Quantum Max Cut on a triangulated polyhedron with 10 vertices

On 10 qubits, hᵢⱼ = (1 − SWAPᵢⱼ)/2 projects on a singlet. Bound the top eigenvalue λ of Σ hᵢⱼ over the 24 edges 1–2, 1–3, 1–7, 1–8, 2–3, 2–6, 2–7, 3–4, 3–6, 3–8, 4–5, 4–6, 4–8, 4–10, 5–6, 5–9, 5–10, 6–7, 6–9, 7–8, 7–9, 8–9, 8–10, 9–10.

Bounds are rounded outwards (lower ones down, upper ones up). Percentages come from the printed bounds, and the share of λ that the matching achieves is rounded down.

Any state's score bounds λ from below. A maximum cut, {1,3,4,7,9,10} | {2,5,6,8}, misses 1–3, 1–7, 2–6, 3–4, 4–10, 5–6, 7–9, 9–10, and scores 16/2 as a product state. Singlets on the matching 1–8, 2–6, 3–4, 5–10, 7–9 leave 1/4 on the other edges, and score 5 + 19/4 = 9.75.

From above, a star of d edges has Σh ≤ (d+1)/2, so the positive parts of 2⟨h⟩ − 1 form a fractional matching. Its dual, yᵢ + yⱼ ≥ 1 with y = 1/2 on every vertex, gives λ ≤ (24 + 5)/2 = 14.5.

Squares of Hermitian operators are nonnegative, and expand by h² = h and {hᵢⱼ, hᵢₖ} = (hᵢⱼ + hᵢₖ − hⱼₖ)/2. Images are under the 8 symmetries generated by (1 2)(5 10)(6 8), (1 10)(2 5)(3 4)(7 9) and (3 7)(4 9).
  (3 − 2(h₁,₂ + h₁,₃ + h₂,₃))² = 9 − 6(h₁,₂ + h₁,₃ + h₂,₃), weight 1, 4 images
  (3 − 2(h₁,₃ + h₁,₈ + h₃,₈))² = 9 − 6(h₁,₃ + h₁,₈ + h₃,₈), weight 1, 8 images
  (3 − 2(h₃,₄ + h₃,₆ + h₄,₆))² = 9 − 6(h₃,₄ + h₃,₆ + h₄,₆), weight 1, 4 images
The weighted sum is ≥ 0, with constant 4×9 + 8×9 + 4×9 = 144. Each coefficient of −h should reach 12:
  1–2, 5–10: 2×6 = 12
  8 edges like 1–3: 2×6 = 12
  1–8, 2–6, 5–6, 8–10: 2×6 = 12
  3–4, 7–9: 2×6 = 12
  8 edges like 3–6: 2×6 = 12
So λ ≤ 144/12 = 12.

Diagonalization certifies 11.07138 ≤ λ ≤ 11.07139. Measured from the lower end, the stars are 31% off and these squares 8.4%. At level k of a hierarchy, a semidefinite program finds the best sum of squares of degree-k polynomials in Paulis or swaps:
  Pauli level 1 (12 moments): λ ≤ 14.1594, 28% off
  swap level 1 (121 moments): λ ≤ 11.2922, 2.0% off
  Pauli level 2 (121 moments, 0.1 s): λ ≤ 11.1851, 1.0% off
  swap level 1 plus products of two edges (617 moments, 2 s): λ ≤ 11.07139, <0.001% off

Uncertified ⟨h⟩ at swap level 1 (in brackets, the top eigenstate), for one edge of each symmetry class: 0.44 (0.45) on 1–2, 0.51 (0.50) on 1–3, 0.54 (0.54) on 1–8, 0.58 (0.56) on 3–4, 0.38 (0.36) on 3–6.

Total spin 5 scores 0. For each lower total spin S, the top eigenvalue, and its bound from swap level 1 with ⟨hS²⟩ = S(S+1)⟨h⟩ imposed:
  S = 4, irrep [9,1], dimension 10 − 1 = 9: 4; bound 4.004
  S = 3, irrep [8,2], dimension 45 − 10 = 35: 7.193; bound 7.255
  S = 2, irrep [7,3], dimension 120 − 45 = 75: 8.943; bound 9.330
  S = 1, irrep [6,4], dimension 210 − 120 = 90: 10.329; bound 10.688
  S = 0, irrep [5,5], dimension 252 − 210 = 42: 11.071; bound 11.282
Only S = 0 has a bound reaching λ.

By the printed squares alone, the matching achieves 9.75/12 ≥ 81.2% of λ.